# Selected configuration interaction with a rigorous bound on everything left out: one C–C σ bond and one C–F σ bond of 1,1,1-trifluoroethane

1,1,1-trifluoroethane (C₂H₃F₃, SMILES CC(F)(F)F, with its heavy atoms numbered from the left). Bond lengths in Å: C1–C2 1.51; C2–F3 1.34. We keep 4 electrons in 4 localized RHF/6-31G* orbitals, and freeze the other 38. Filled in the mean field: 1 = σ(C2–F3), 2 = σ(C1–C2). Empty: 3 = σ*(C2–F3), 4 = σ*(C1–C2). The exchange integrals (pq|pq) listed below are rounded up, to keep the repulsion positive.

H = Σ h_pq E_pq + ½ Σ (pq|rs) (E_pq E_rs − δ_qr E_ps), where E_pq = a†_p↑ a_q↑ + a†_p↓ a_q↓. It is defined by these rounded integrals, in units of 10 millihartree, with h_pq = h_qp and (pq|rs) = (qp|rs) = (rs|pq). Any others are zero.
h11 = −294, h22 = −236, h33 = −164, h44 = −133, h12 = −13, h13 = −1, h14 = 2, h23 = −7, h24 = 20, h34 = 7
(11|11) = 95, (11|22) = 39, (11|33) = 73, (11|44) = 39, (22|22) = 74, (22|33) = 46, (22|44) = 65, (33|33) = 67, (33|44) = 45, (44|44) = 62
(12|12) = 1, (13|13) = 19, (14|14) = 2, (23|23) = 3, (24|24) = 16, (34|34) = 3
(11|12) = 1, (11|13) = −14, (11|14) = 2, (11|23) = 4, (11|24) = −9, (11|34) = −3, (22|13) = 8, (22|14) = −2, (22|23) = −1, (22|24) = −3, (22|34) = −1, (33|12) = 1, (33|13) = −2, (33|14) = 1, (33|23) = 2, (33|24) = −11, (33|34) = −1, (44|13) = 7, (44|14) = −2, (44|23) = −1, (44|24) = −1
(12|13) = 1, (12|14) = −1, (12|23) = 1, (12|24) = −1, (12|34) = −1, (13|14) = −1, (13|24) = −3, (13|34) = 1, (14|23) = −1, (14|34) = 1, (23|24) = −1, (23|34) = −2, (24|34) = −1

Proved bounds are rounded outwards, and the gaps between them come from the printed numbers. Means, estimates and other approximate numbers below are rounded one at a time, so a list of them can miss its exact total in the last digit, and one that shows as zero may just be small.

Let E be the lowest energy of 4 electrons with total spin 0. Diagonalizing H among a few configurations gives an upper bound, and second-order perturbation theory estimates what the others add. The aim is to turn that estimate into a lower bound, without using any matrix element between two of the others. Write n1 = E_11, T12 = E_12 + E_21 and so on.

## A cheap bound that depends only on the occupations

Let δn = n − (2, 2, 0, 0), and let X_pq be δn_p for p = q and T_pq for p < q. Let W = ½ Σ (pq|rs) X_pq X_rs, summed over p ≤ q and r ≤ s. Then H − W is a one-electron operator, which is h plus the mean field's Hartree potential, less its Hartree energy and the self-interaction ½ Σ (pr|rq) E_pq:
H − W = −777 − 84.5 δn1 − 57 δn2 + 28 δn3 + 33.5 δn4 − 11.5 T12 − 6 T13 + 2 T14 − 1.5 T23 − 0.5 T24 + 0.5 T34
Completing the square on each T in W leaves a screened repulsion between the δn alone. Rounded, with its diagonal lowered until an exact Cholesky factorization shows that W − W′ is a sum of squares, it is
W′ = 33 δn1² + 29 δn2² + 27.5 δn3² + 26 δn4² + 50 δn1 δn2 + 59 δn1 δn3 + 50 δn1 δn4 + 48 δn2 δn3 + 54 δn2 δn4 + 49 δn3 δn4
Squaring a_p ± a_q and its adjoint shows that ±T_pq is at most n_p + n_q, at most 4 − n_p − n_q, and so at most 2. Bound each T in H − W by the first of these if the mean field puts fewer than two electrons in p and q, by the second if it puts more, and otherwise by 2. Then H ≥ M, where
M = −797 − 73 δn1 − 45.5 δn2 + 27.5 δn3 + 33 δn4 + W′

From here on, write the occupations in a row, and measure energies from that of the mean-field determinant 2200, which is −737. M is −60 there, so it is a poor bound by itself. But it is positive for most occupations, and only one of the 19 ways to occupy the orbitals with this spin has M ≤ 0:
2200: −60

## Completing the square on the coupling

Let P project on some chosen occupations, with all their spin couplings, and Q on the rest. Take an energy L below the M of all the rest, and let D = Q (M − L) Q and C = Q H P. Then
H − L = (D + C)† D⁻¹ (D + C) + Q (H − M) Q + [P (H − L) P − C† D⁻¹ C].
The first two terms are nonnegative, so E ≥ L whenever the small matrix in brackets is. That matrix is second-order perturbation theory, with M in its denominators in place of the true energies. In each round below, the matrix in brackets was checked to be positive in exact arithmetic, and the upper bound, which is the lowest eigenvalue of PHP rounded up, was checked too. We stop if the two bounds differ by less than 1 millihartree plus 12% of the upper bound's size. Start with P as the occupations just listed.

## Round 1

P has one state. The upper bound is 0.00, and the highest L that works is −5.24. The lowest eigenvector x of the matrix in brackets has its main weights of about 1.00 on 2200.
For the main occupations outside P, the table shows the length v of the part of Hx that has them, the mean energy H̄ of that part, and how much it lowers the energy of x in perturbation theory and in the bound. The table has up to ten of them, those for which its last column is largest.

| occupations | v | H̄ | M | v²/(H̄ − L) | v²/(M − L) |
| --- | --- | --- | --- | --- | --- |
| 2110 | 1.41 | 97.0 | 21.5 | 0.02 | 0.07 |
| 2020 | 3.00 | 237.0 | 120 | 0.04 | 0.07 |
| 2011 | 1.41 | 198.0 | 106 | 0.01 | 0.02 |
| 2002 | 16.00 | 192.0 | 101 | 1.30 | 2.41 |
| 1201 | 1.41 | 144.0 | 55 | 0.01 | 0.03 |
| 1111 | 5.29 | 240.4 | 122.5 | 0.11 | 0.22 |
| 0220 | 19.00 | 256.0 | 147 | 1.38 | 2.37 |
| 0211 | 1.41 | 293.0 | 163 | 0.01 | 0.01 |
| 0202 | 2.00 | 363.0 | 188 | 0.01 | 0.02 |

Summed over everything outside P, with unrounded values, the energy of x is lowered by about 2.89 in perturbation theory and by 5.23 in the bound.
In the table, the difference is largest for 2002 and 0220, so move those into P.

## Round 2

P has three states. The upper bound is −2.71, and the highest L that works is −3.17. The lowest eigenvector x of the matrix in brackets has its main weights of about 0.99 on 2200.

| occupations | v | H̄ | M | v²/(H̄ − L) | v²/(M − L) |
| --- | --- | --- | --- | --- | --- |
| 2110 | 1.18 | 97.0 | 21.5 | 0.01 | 0.06 |
| 2020 | 2.66 | 237.0 | 120 | 0.03 | 0.06 |
| 2011 | 1.64 | 198.0 | 106 | 0.01 | 0.02 |
| 1210 | 1.27 | 139.0 | 42 | 0.01 | 0.04 |
| 1201 | 1.18 | 144.0 | 55 | 0.01 | 0.02 |
| 1111 | 4.63 | 235.5 | 122.5 | 0.09 | 0.17 |
| 1102 | 1.39 | 233.0 | 132.5 | 0.01 | 0.01 |
| 0211 | 1.94 | 293.0 | 163 | 0.01 | 0.02 |
| 0202 | 1.68 | 363.0 | 188 | 0.01 | 0.01 |
| 0022 | 2.76 | 446.0 | 312 | 0.02 | 0.02 |

Summed over everything outside P, with unrounded values, the energy of x is lowered by about 0.22 in perturbation theory and by 0.46 in the bound.
In the table, the difference is largest for 2110, 2020, 1210 and 1111, so move those into P.

## Round 3

P has eight states. The upper bound is −2.85, and the highest L that works is −3.00. The lowest eigenvector x of the matrix in brackets has its main weights of about 0.99 on 2200.

Summed over everything outside P, with unrounded values, the energy of x is lowered by about 0.08 in perturbation theory and by 0.14 in the bound.
The two bounds are now close, so stop here.

## Result

So −740.00 ≤ E ≤ −739.85 is proved for this Hamiltonian. The window is 0.15 wide (about 1.5 millihartree), against the 2.85 by which the upper bound lies below the mean-field determinant. Diagonalizing in floating point gives E ≈ −739.94, which isn't part of the proof.

# The same method for 6 electrons in 5 orbitals of formaldonitrone

Formaldonitrone (CH₃NO, SMILES C=[NH+][O-]). Bond lengths in Å: C–N 1.29; N–O 1.24; C–H5 1.07. We keep 6 electrons in 5 localized RHF/def2-SVP orbitals, and freeze the other 18. Filled in the mean field: 1 = σ(C–H5), 2 = π(C–N), 3 = p(O). Empty: 4 = π*(C–N–O), 5 = σ*(C–H5). The exchange integrals (pq|pq) listed below are rounded up, to keep the repulsion positive.

H = Σ h_pq E_pq + ½ Σ (pq|rs) (E_pq E_rs − δ_qr E_ps), where E_pq = a†_p↑ a_q↑ + a†_p↓ a_q↓. It is defined by these rounded integrals, in millihartree, with h_pq = h_qp and (pq|rs) = (qp|rs) = (rs|pq). Any others are zero.
h11 = −2605, h22 = −2393, h33 = −2131, h44 = −2060, h55 = −1683, h15 = −207, h23 = −107, h24 = 14, h34 = 85
(11|11) = 711, (11|22) = 373, (11|33) = 212, (11|44) = 381, (11|55) = 647, (22|22) = 509, (22|33) = 324, (22|44) = 482, (22|55) = 370, (33|33) = 647, (33|44) = 387, (33|55) = 215, (44|44) = 494, (44|55) = 378, (55|55) = 644
(12|12) = 17, (13|13) = 5, (14|14) = 24, (15|15) = 153, (23|23) = 24, (24|24) = 140, (25|25) = 11, (34|34) = 92, (35|35) = 3, (45|45) = 17
(11|15) = 9, (11|23) = −43, (11|24) = 92, (11|34) = −77, (22|15) = 74, (22|23) = 13, (22|24) = −50, (22|34) = −67, (33|15) = 32, (33|23) = 37, (33|24) = −59, (33|34) = 140, (44|15) = 81, (44|23) = 11, (44|24) = −37, (44|34) = −37, (55|15) = −4, (55|23) = −40, (55|24) = 88, (55|34) = −73
(12|13) = −8, (12|14) = 19, (12|25) = 11, (12|35) = −5, (12|45) = 14, (13|14) = −10, (13|25) = −5, (13|35) = 3, (13|45) = −7, (14|25) = 13, (14|35) = −6, (14|45) = 17, (15|23) = −12, (15|24) = 30, (15|34) = −20, (23|24) = −54, (23|34) = 11, (24|34) = −14, (25|35) = −5, (25|45) = 13, (35|45) = −6

Let E be the lowest energy of 6 electrons with total spin 0.

## A cheap bound that depends only on the occupations

Let δn = n − (2, 2, 2, 0, 0), and let X_pq be δn_p for p = q and T_pq for p < q. Let W = ½ Σ (pq|rs) X_pq X_rs, summed over p ≤ q and r ≤ s. Then H − W is a one-electron operator, which is h plus the mean field's Hartree potential, less its Hartree energy and the self-interaction ½ Σ (pr|rq) E_pq:
H − W = −9270 − 468 δn1 − 331.5 δn2 − 150.5 δn3 + 56.5 δn4 + 367 δn5 + 5 T15 − 104.5 T23 + 2 T24 + 60.5 T34
Completing the square on each T in W leaves a screened repulsion between the δn alone. Rounded, with its diagonal lowered until an exact Cholesky factorization shows that W − W′ is a sum of squares, it is
W′ = 295.5 δn1² + 198 δn2² + 188.5 δn3² + 209 δn4² + 266 δn5² + 361 δn1 δn2 + 369 δn1 δn3 + 387 δn1 δn4 + 533 δn1 δn5 + 379 δn2 δn3 + 395 δn2 δn4 + 366 δn2 δn5 + 394 δn3 δn4 + 368 δn3 δn5 + 391 δn4 δn5
Squaring a_p ± a_q and its adjoint shows that ±T_pq is at most n_p + n_q, at most 4 − n_p − n_q, and so at most 2. Bound each T in H − W by the first of these if the mean field puts fewer than two electrons in p and q, by the second if it puts more, and otherwise by 2. Then H ≥ M, where
M = −9405 − 468 δn1 − 227 δn2 − 46 δn3 + 56.5 δn4 + 367 δn5 + W′

From here on, write the occupations in a row, and measure energies from that of the mean-field determinant 22200, which is −8847. M is −558 there, so it is a poor bound by itself. But it is positive for most occupations, and only six of the 45 ways to occupy the orbitals with this spin have M ≤ 0:
22200: −558, 22110: −452, 22101: −58.5, 22020: −339, 21210: −262.5, 21120: −148.5

## Completing the square on the coupling

In each round below, the matrix in brackets was checked to be positive in exact arithmetic, and the upper bound, which is the lowest eigenvalue of PHP rounded up, was checked too. Start with P as the occupations just listed.

## Round 1

P has six states. The upper bound is −12.1, and the highest L that works is −152.0. The lowest eigenvector x of the matrix in brackets has its main weights of about 0.95 on 22200 and 0.04 on 21120.

| occupations | v | H̄ | M | v²/(H̄ − L) | v²/(M − L) |
| --- | --- | --- | --- | --- | --- |
| 20220 | 171.6 | 785 | 57 | 31.4 | 140.9 |
| 20202 | 10.4 | 1985 | 1022 | 0.1 | 0.1 |
| 12111 | 23.9 | 1296 | 416.5 | 0.4 | 1.0 |
| 12021 | 7.9 | 2039 | 534.5 | 0.0 | 0.1 |
| 11211 | 48.3 | 1405 | 600 | 1.5 | 3.1 |
| 11121 | 14.6 | 1687 | 719 | 0.1 | 0.2 |
| 02220 | 22.2 | 1589 | 961 | 0.3 | 0.4 |
| 02202 | 148.9 | 1793 | 1226 | 11.4 | 16.1 |
| 02022 | 11.9 | 2806 | 1465 | 0.0 | 0.1 |
| 01122 | 30.8 | 2463 | 1643.5 | 0.4 | 0.5 |

Summed over everything outside P, with unrounded values, the energy of x is lowered by about 45.7 in perturbation theory and by 162.8 in the bound.
In the table, the difference is largest for 20220, so move that into P.

## Round 2

P has seven states. The upper bound is −37.5, and the highest L that works is −61.2. The lowest eigenvector x of the matrix in brackets has its main weights of about 0.95 on 22200 and 0.03 on 20220.

| occupations | v | H̄ | M | v²/(H̄ − L) | v²/(M − L) |
| --- | --- | --- | --- | --- | --- |
| 21102 | 5.8 | 2036 | 810.5 | 0.0 | 0.0 |
| 20202 | 7.7 | 1985 | 1022 | 0.0 | 0.1 |
| 12111 | 32.1 | 1355 | 416.5 | 0.7 | 2.2 |
| 12021 | 9.5 | 2039 | 534.5 | 0.0 | 0.2 |
| 11211 | 44.2 | 1344 | 600 | 1.4 | 3.0 |
| 02220 | 18.6 | 1589 | 961 | 0.2 | 0.3 |
| 02202 | 149.1 | 1793 | 1226 | 12.0 | 17.3 |
| 02022 | 16.0 | 2806 | 1465 | 0.1 | 0.2 |
| 01122 | 13.6 | 2463 | 1643.5 | 0.1 | 0.1 |
| 00222 | 26.3 | 2580 | 1837 | 0.3 | 0.4 |

Summed over everything outside P, with unrounded values, the energy of x is lowered by about 14.9 in perturbation theory and by 23.6 in the bound.
In the table, the difference is largest for 12111, 11211 and 02202, so move those into P.

## Round 3

P has twelve states. The upper bound is −51.7, and the highest L that works is −54.0. The lowest eigenvector x of the matrix in brackets has its main weights of about 0.94 on 22200 and 0.03 on 20220.

Summed over everything outside P, with unrounded values, the energy of x is lowered by about 1.3 in perturbation theory and by 2.3 in the bound.
The two bounds are now close, so stop here.

## Result

So −8901.0 ≤ E ≤ −8898.7 is proved for this Hamiltonian. The window is 2.3 millihartree wide, against the 51.7 by which the upper bound lies below the mean-field determinant. Diagonalizing in floating point gives E ≈ −8900.1, which isn't part of the proof.

# The same method for one C=Se bond and one lone pair of selenoformaldehyde

Selenoformaldehyde (CH₂Se, SMILES C=[Se]). Bond lengths in Å: C–Se 1.74. We keep 6 electrons in 5 delocalized RHF/def2-SVP orbitals, named by their main parts, and freeze the other 36. Filled in the mean field: 1 = σ(C–Se) + s(Se), 2 = σ(C–Se) − s(Se), 3 = π(C–Se). Empty: 4 = π*(C–Se), 5 = σ*(C–Se). The exchange integrals (pq|pq) listed below are rounded up, to keep the repulsion positive.

H = Σ h_pq E_pq + ½ Σ (pq|rs) (E_pq E_rs − δ_qr E_ps), where E_pq = a†_p↑ a_q↑ + a†_p↓ a_q↓. It is defined by these rounded integrals, in millihartree, with h_pq = h_qp and (pq|rs) = (qp|rs) = (rs|pq). Any others are zero.
h11 = −2969, h22 = −2443, h33 = −2201, h44 = −2006, h55 = −1960, h12 = −143, h15 = 107, h25 = −135, h34 = 30
(11|11) = 521, (11|22) = 430, (11|33) = 408, (11|44) = 395, (11|55) = 473, (22|22) = 446, (22|33) = 354, (22|44) = 357, (22|55) = 414, (33|33) = 378, (33|44) = 381, (33|55) = 386, (44|44) = 430, (44|55) = 406, (55|55) = 474
(12|12) = 110, (13|13) = 64, (14|14) = 28, (15|15) = 77, (23|23) = 27, (24|24) = 35, (25|25) = 87, (34|34) = 116, (35|35) = 22, (45|45) = 28
(11|12) = 69, (11|15) = −30, (11|25) = 48, (11|34) = −6, (22|12) = −8, (22|15) = 7, (22|25) = −7, (22|34) = −28, (33|12) = 40, (33|15) = −11, (33|25) = 42, (33|34) = 13, (44|12) = 55, (44|15) = 26, (44|25) = 67, (44|34) = 66, (55|12) = 73, (55|15) = 14, (55|25) = 64, (55|34) = 32
(12|15) = 30, (12|25) = 82, (12|34) = 76, (13|14) = −18, (13|23) = −2, (13|24) = 37, (13|35) = −12, (13|45) = 31, (14|23) = 23, (14|24) = −10, (14|35) = 19, (14|45) = 3, (15|25) = 36, (15|34) = 58, (23|24) = −8, (23|35) = 9, (23|45) = 12, (24|35) = 3, (24|45) = 17, (25|34) = 68

Let E be the lowest energy of 6 electrons with total spin 0.

## A cheap bound that depends only on the occupations

Let δn = n − (2, 2, 2, 0, 0), and let X_pq be δn_p for p = q and T_pq for p < q. Let W = ½ Σ (pq|rs) X_pq X_rs, summed over p ≤ q and r ≤ s. Then H − W is a one-electron operator, which is h plus the mean field's Hartree potential, less its Hartree energy and the self-interaction ½ Σ (pr|rq) E_pq:
H − W = −9880 − 651 δn1 − 335.5 δn2 − 224.5 δn3 − 58.5 δn4 + 242 δn5 + 16.5 T12 + 10.5 T15 − 25.5 T25 − 38.5 T34
Completing the square on each T in W leaves a screened repulsion between the δn alone. Rounded, with its diagonal lowered until an exact Cholesky factorization shows that W − W′ is a sum of squares, it is
W′ = 211 δn1² + 213 δn2² + 171.5 δn3² + 184 δn4² + 206 δn5² + 424 δn1 δn2 + 359 δn1 δn3 + 374 δn1 δn4 + 409 δn1 δn5 + 358 δn2 δn3 + 374 δn2 δn4 + 411 δn2 δn5 + 350 δn3 δn4 + 348 δn3 δn5 + 367 δn4 δn5
Squaring a_p ± a_q and its adjoint shows that ±T_pq is at most n_p + n_q, at most 4 − n_p − n_q, and so at most 2. Bound each T in H − W by the first of these if the mean field puts fewer than two electrons in p and q, by the second if it puts more, and otherwise by 2. Then H ≥ M, where
M = −10029 − 634.5 δn1 − 319 δn2 − 224.5 δn3 − 58.5 δn4 + 242 δn5 + W′

From here on, write the occupations in a row, and measure energies from that of the mean-field determinant 22200, which is −9515. M is −514 there, so it is a poor bound by itself. But it is positive for most occupations, and only six of the 45 ways to occupy the orbitals with this spin have M ≤ 0:
22200: −514, 22110: −342.5, 22101: −18, 22020: −160, 21210: −230.5, 21120: −57

## Completing the square on the coupling

In each round below, the matrix in brackets was checked to be positive in exact arithmetic, and the upper bound, which is the lowest eigenvalue of PHP rounded up, was checked too. Start with P as the occupations just listed.

## Round 1

P has six states. The upper bound is −28.4, and the highest L that works is −102.4. The lowest eigenvector x of the matrix in brackets has its main weights of about 0.98 on 22200.

| occupations | v | H̄ | M | v²/(H̄ − L) | v²/(M − L) |
| --- | --- | --- | --- | --- | --- |
| 22002 | 18.6 | 932 | 537 | 0.3 | 0.5 |
| 21201 | 11.0 | 726 | 55 | 0.1 | 0.8 |
| 21111 | 120.7 | 1064 | 229.5 | 12.5 | 43.9 |
| 20220 | 32.7 | 812 | 99 | 1.2 | 5.3 |
| 20202 | 86.0 | 1370 | 640 | 5.0 | 10.0 |
| 12111 | 99.0 | 1347 | 546 | 6.8 | 15.1 |
| 11220 | 19.7 | 1203 | 410.5 | 0.3 | 0.8 |
| 11202 | 50.3 | 1716 | 955.5 | 1.4 | 2.4 |
| 02220 | 23.1 | 1481 | 722 | 0.3 | 0.6 |
| 02202 | 76.1 | 1949 | 1271 | 2.8 | 4.2 |

Summed over everything outside P, with unrounded values, the energy of x is lowered by about 31.0 in perturbation theory and by 84.1 in the bound.
In the table, the difference is largest for 21111 and 12111, so move those into P.

## Round 2

P has ten states. The upper bound is −44.3, and the highest L that works is −67.4. The lowest eigenvector x of the matrix in brackets has its main weights of about 0.94 on 22200 and 0.04 on 22020.

| occupations | v | H̄ | M | v²/(H̄ − L) | v²/(M − L) |
| --- | --- | --- | --- | --- | --- |
| 22002 | 21.3 | 932 | 537 | 0.5 | 0.8 |
| 21201 | 7.2 | 726 | 55 | 0.1 | 0.4 |
| 20220 | 31.2 | 812 | 99 | 1.1 | 5.9 |
| 20202 | 74.0 | 1370 | 640 | 3.8 | 7.7 |
| 20022 | 29.1 | 1900 | 1006 | 0.4 | 0.8 |
| 11220 | 13.2 | 1203 | 410.5 | 0.1 | 0.4 |
| 11202 | 40.7 | 1716 | 955.5 | 0.9 | 1.6 |
| 11022 | 22.3 | 2234 | 1323.5 | 0.2 | 0.4 |
| 02220 | 20.2 | 1481 | 722 | 0.3 | 0.5 |
| 02202 | 72.2 | 1949 | 1271 | 2.6 | 3.9 |

Summed over everything outside P, with unrounded values, the energy of x is lowered by about 10.5 in perturbation theory and by 23.3 in the bound.
In the table, the difference is largest for 20220, 20202 and 02202, so move those into P.

## Round 3

P has 13 states. The upper bound is −51.3, and the highest L that works is −59.0. The lowest eigenvector x of the matrix in brackets has its main weights of about 0.94 on 22200 and 0.04 on 22020.

| occupations | v | H̄ | M | v²/(H̄ − L) | v²/(M − L) |
| --- | --- | --- | --- | --- | --- |
| 22002 | 16.6 | 932 | 537 | 0.3 | 0.5 |
| 21201 | 11.9 | 726 | 55 | 0.2 | 1.2 |
| 21021 | 27.3 | 1220 | 415 | 0.6 | 1.6 |
| 20112 | 19.9 | 1728 | 817.5 | 0.2 | 0.5 |
| 20022 | 41.0 | 1900 | 1006 | 0.9 | 1.6 |
| 12201 | 12.0 | 1027 | 370.5 | 0.1 | 0.3 |
| 11202 | 53.9 | 1716 | 955.5 | 1.6 | 2.9 |
| 11112 | 17.9 | 2072 | 1134 | 0.2 | 0.3 |
| 11022 | 22.4 | 2234 | 1323.5 | 0.2 | 0.4 |
| 02022 | 24.6 | 2455 | 1641 | 0.2 | 0.4 |

Summed over everything outside P, with unrounded values, the energy of x is lowered by about 4.8 in perturbation theory and by 10.0 in the bound.
In the table, the difference is largest for 21201, 21021, 20022 and 11202, so move those into P.

## Round 4

P has 17 states. The upper bound is −53.6, and the highest L that works is −56.5. The lowest eigenvector x of the matrix in brackets has its main weights of about 0.93 on 22200 and 0.04 on 22020.

Summed over everything outside P, with unrounded values, the energy of x is lowered by about 1.6 in perturbation theory and by 2.9 in the bound.
The two bounds are now close, so stop here.

## Result

So −9571.5 ≤ E ≤ −9568.6 is proved for this Hamiltonian. The window is 2.9 millihartree wide, against the 53.6 by which the upper bound lies below the mean-field determinant. Diagonalizing in floating point gives E ≈ −9570.2, which isn't part of the proof.

# The same method for 7 electrons in 5 orbitals of the radical O[CH]O

The radical CH₃O₂ (SMILES O[CH]O, with its heavy atoms numbered from the left). Bond lengths in Å: C–O3 1.36. We keep 7 electrons in 5 localized ROHF/cc-pVDZ orbitals of the doublet, and freeze the other 18. Filled in the mean field: 1 = σ(C–O3), 2 = sp(O3), 3 = p(O3). Half filled: 4 = sp(C). Empty: 5 = σ*(C–O3). The exchange integrals (pq|pq) listed below are rounded up, to keep the repulsion positive.

H = Σ h_pq E_pq + ½ Σ (pq|rs) (E_pq E_rs − δ_qr E_ps), where E_pq = a†_p↑ a_q↑ + a†_p↓ a_q↓. It is defined by these rounded integrals, in millihartree, with h_pq = h_qp and (pq|rs) = (qp|rs) = (rs|pq). Any others are zero.
h11 = −4673, h22 = −4394, h33 = −4103, h44 = −2546, h55 = −3198, h12 = −298, h13 = −1, h14 = 102, h15 = 586, h23 = 7, h24 = −20, h25 = 102, h34 = −312, h35 = 52, h45 = −168
(11|11) = 849, (11|22) = 591, (11|33) = 642, (11|44) = 454, (11|55) = 712, (22|22) = 884, (22|33) = 680, (22|44) = 324, (22|55) = 529, (33|33) = 713, (33|44) = 364, (33|55) = 556, (44|44) = 562, (44|55) = 486, (55|55) = 676
(12|12) = 36, (13|13) = 63, (14|14) = 19, (15|15) = 175, (23|23) = 80, (24|24) = 12, (25|25) = 36, (34|34) = 49, (35|35) = 27, (45|45) = 33
(11|12) = 27, (11|13) = 3, (11|14) = −24, (11|15) = −87, (11|23) = 1, (11|24) = −2, (11|25) = −53, (11|34) = 36, (11|35) = −6, (11|45) = 36, (22|12) = 35, (22|13) = 3, (22|14) = −27, (22|15) = −162, (22|23) = −2, (22|24) = 18, (22|25) = 12, (22|34) = 108, (22|35) = −15, (22|45) = 31, (33|12) = 27, (33|13) = 2, (33|14) = −26, (33|15) = −144, (33|23) = −2, (33|24) = 7, (33|25) = −11, (33|34) = 99, (33|35) = −13, (33|45) = 30, (44|12) = −3, (44|13) = −15, (44|14) = 24, (44|15) = 70, (44|23) = −1, (44|24) = −14, (44|25) = −31, (44|34) = −55, (44|35) = 1, (44|45) = 7, (55|12) = 12, (55|13) = 7, (55|14) = −14, (55|15) = −21, (55|23) = 2, (55|24) = −2, (55|25) = −43, (55|34) = 10, (55|35) = −2, (55|45) = 15
(12|13) = 1, (12|14) = −3, (12|15) = −25, (12|24) = −2, (12|25) = −24, (12|34) = 7, (12|35) = −1, (12|45) = 1, (13|14) = −4, (13|15) = −1, (13|23) = 36, (13|24) = 13, (13|25) = −1, (13|34) = −1, (13|35) = −24, (13|45) = −24, (14|15) = 24, (14|23) = 4, (14|24) = −3, (14|25) = −1, (14|34) = −14, (14|35) = −11, (14|45) = 12, (15|23) = 1, (15|24) = −7, (15|25) = −9, (15|34) = −68, (15|35) = 9, (15|45) = −17, (23|24) = 25, (23|25) = −4, (23|34) = −2, (23|35) = −16, (23|45) = −7, (24|25) = 5, (24|34) = 6, (24|35) = −4, (24|45) = −5, (25|34) = 10, (25|35) = −1, (34|35) = −1, (34|45) = 7, (35|45) = −3

Let E be the lowest energy of 7 electrons with total spin 1/2.

## A cheap bound that depends only on the occupations

Let δn = n − (2, 2, 2, 1, 0), and let X_pq be δn_p for p = q and T_pq for p < q. Let W = ½ Σ (pq|rs) X_pq X_rs, summed over p ≤ q and r ≤ s. Then H − W is a one-electron operator, which is h plus the mean field's Hartree potential, less its Hartree energy and the self-interaction ½ Σ (pr|rq) E_pq:
H − W = −17236.5 − 626 δn1 − 284 δn2 − 135 δn3 − 37.5 δn4 + 408.5 δn5 − 166 T12 − 18 T14 − 58 T15 − T23 + 12.5 T24 + 5.5 T25 + 88 T34 − 8.5 T35 + 8 T45
Completing the square on each T in W leaves a screened repulsion between the δn alone. Rounded, with its diagonal lowered until an exact Cholesky factorization shows that W − W′ is a sum of squares, it is
W′ = 267.5 δn1² + 295 δn2² + 228 δn3² + 234 δn4² + 264 δn5² + 453 δn1 δn2 + 452 δn1 δn3 + 455 δn1 δn4 + 507 δn1 δn5 + 438 δn2 δn3 + 452 δn2 δn4 + 473 δn2 δn5 + 451 δn3 δn4 + 453 δn3 δn5 + 467 δn4 δn5
Squaring a_p ± a_q and its adjoint shows that ±T_pq is at most n_p + n_q, at most 4 − n_p − n_q, and so at most 2. Bound each T in H − W by the first of these if the mean field puts fewer than two electrons in p and q, by the second if it puts more, and otherwise by 2. Then H ≥ M, where
M = −17507 − 442 δn1 − 104.5 δn2 − 46 δn3 + 73 δn4 + 400.5 δn5 + W′

From here on, write the occupations in a row, and measure energies from that of the mean-field determinant 22210, which is −16942. M is −565 there, so it is a poor bound by itself. But it is positive for most occupations, and only six of the 30 ways to occupy the orbitals with this spin have M ≤ 0:
22210: −565, 22201: −206.5, 22120: −435, 22111: −79.5, 21220: −310.5, 12220: −3.5

## Completing the square on the coupling

In each round below, the matrix in brackets was checked to be positive in exact arithmetic, and the upper bound, which is the lowest eigenvalue of PHP rounded up, was checked too. Start with P as the occupations just listed.

## Round 1

P has seven states. The upper bound is −0.1, and the highest L that works is −57.3. The lowest eigenvector x of the matrix in brackets has its main weights of about 0.96 on 22210 and 0.04 on 22120.

| occupations | v | H̄ | M | v²/(H̄ − L) | v²/(M − L) |
| --- | --- | --- | --- | --- | --- |
| 22012 | 27.3 | 1573 | 484 | 0.5 | 1.4 |
| 21211 | 9.6 | 936 | 26 | 0.1 | 1.1 |
| 21121 | 25.4 | 1590 | 156 | 0.4 | 3.0 |
| 20212 | 35.4 | 2303 | 789 | 0.5 | 1.5 |
| 12211 | 16.4 | 1197 | 302 | 0.2 | 0.7 |
| 12121 | 140.2 | 1805 | 443 | 10.6 | 39.3 |
| 12112 | 17.3 | 1852 | 807.5 | 0.2 | 0.3 |
| 02221 | 23.9 | 2053 | 903.5 | 0.3 | 0.6 |
| 02212 | 171.8 | 2307 | 1218 | 12.5 | 23.1 |
| 02122 | 33.1 | 2923 | 1370 | 0.4 | 0.8 |

Summed over everything outside P, with unrounded values, the energy of x is lowered by about 25.9 in perturbation theory and by 73.0 in the bound.
In the table, the difference is largest for 12121 and 02212, so move those into P.

## Round 2

P has ten states. The upper bound is −17.4, and the highest L that works is −30.5. The lowest eigenvector x of the matrix in brackets has its main weights of about 0.98 on 22210.

| occupations | v | H̄ | M | v²/(H̄ − L) | v²/(M − L) |
| --- | --- | --- | --- | --- | --- |
| 22012 | 24.4 | 1573 | 484 | 0.4 | 1.2 |
| 21211 | 9.1 | 941 | 26 | 0.1 | 1.5 |
| 21121 | 34.7 | 1615 | 156 | 0.7 | 6.5 |
| 20212 | 32.9 | 2303 | 789 | 0.5 | 1.3 |
| 12211 | 15.8 | 1018 | 302 | 0.2 | 0.8 |
| 12202 | 16.3 | 1542 | 669.5 | 0.2 | 0.4 |
| 12112 | 13.9 | 1873 | 807.5 | 0.1 | 0.2 |
| 11212 | 35.2 | 2065 | 894 | 0.6 | 1.3 |
| 02221 | 26.0 | 2053 | 903.5 | 0.3 | 0.7 |
| 02122 | 22.3 | 2923 | 1370 | 0.2 | 0.4 |

Summed over everything outside P, with unrounded values, the energy of x is lowered by about 3.3 in perturbation theory and by 14.5 in the bound.
In the table, the difference is largest for 21211 and 21121, so move those into P.

## Round 3

P has 14 states. The upper bound is −18.0, and the highest L that works is −25.0. The lowest eigenvector x of the matrix in brackets has its main weights of about 0.99 on 22210.

| occupations | v | H̄ | M | v²/(H̄ − L) | v²/(M − L) |
| --- | --- | --- | --- | --- | --- |
| 22021 | 3.2 | 1365 | 69.5 | 0.0 | 0.1 |
| 22012 | 23.3 | 1573 | 484 | 0.3 | 1.1 |
| 20212 | 33.7 | 2303 | 789 | 0.5 | 1.4 |
| 12211 | 22.9 | 1035 | 302 | 0.5 | 1.6 |
| 12202 | 16.7 | 1542 | 669.5 | 0.2 | 0.4 |
| 12112 | 14.1 | 1874 | 807.5 | 0.1 | 0.2 |
| 11221 | 10.5 | 2025 | 548.5 | 0.1 | 0.2 |
| 11212 | 36.8 | 2064 | 894 | 0.6 | 1.5 |
| 02221 | 25.9 | 2053 | 903.5 | 0.3 | 0.7 |
| 02122 | 19.7 | 2923 | 1370 | 0.1 | 0.3 |

Summed over everything outside P, with unrounded values, the energy of x is lowered by about 2.8 in perturbation theory and by 7.7 in the bound.
In the table, the difference is largest for 22012, 20212, 12211, 12202, 11212 and 02221, so move those into P.

## Round 4

P has 22 states. The upper bound is −20.3, and the highest L that works is −21.5. The lowest eigenvector x of the matrix in brackets has its main weights of about 0.99 on 22210.

Summed over everything outside P, with unrounded values, the energy of x is lowered by about 0.5 in perturbation theory and by 1.4 in the bound.
The two bounds are now close, so stop here.

## Result

So −16963.5 ≤ E ≤ −16962.3 is proved for this Hamiltonian. The window is 1.2 millihartree wide, against the 20.3 by which the upper bound lies below the mean-field determinant. Diagonalizing in floating point gives E ≈ −16962.7, which isn't part of the proof.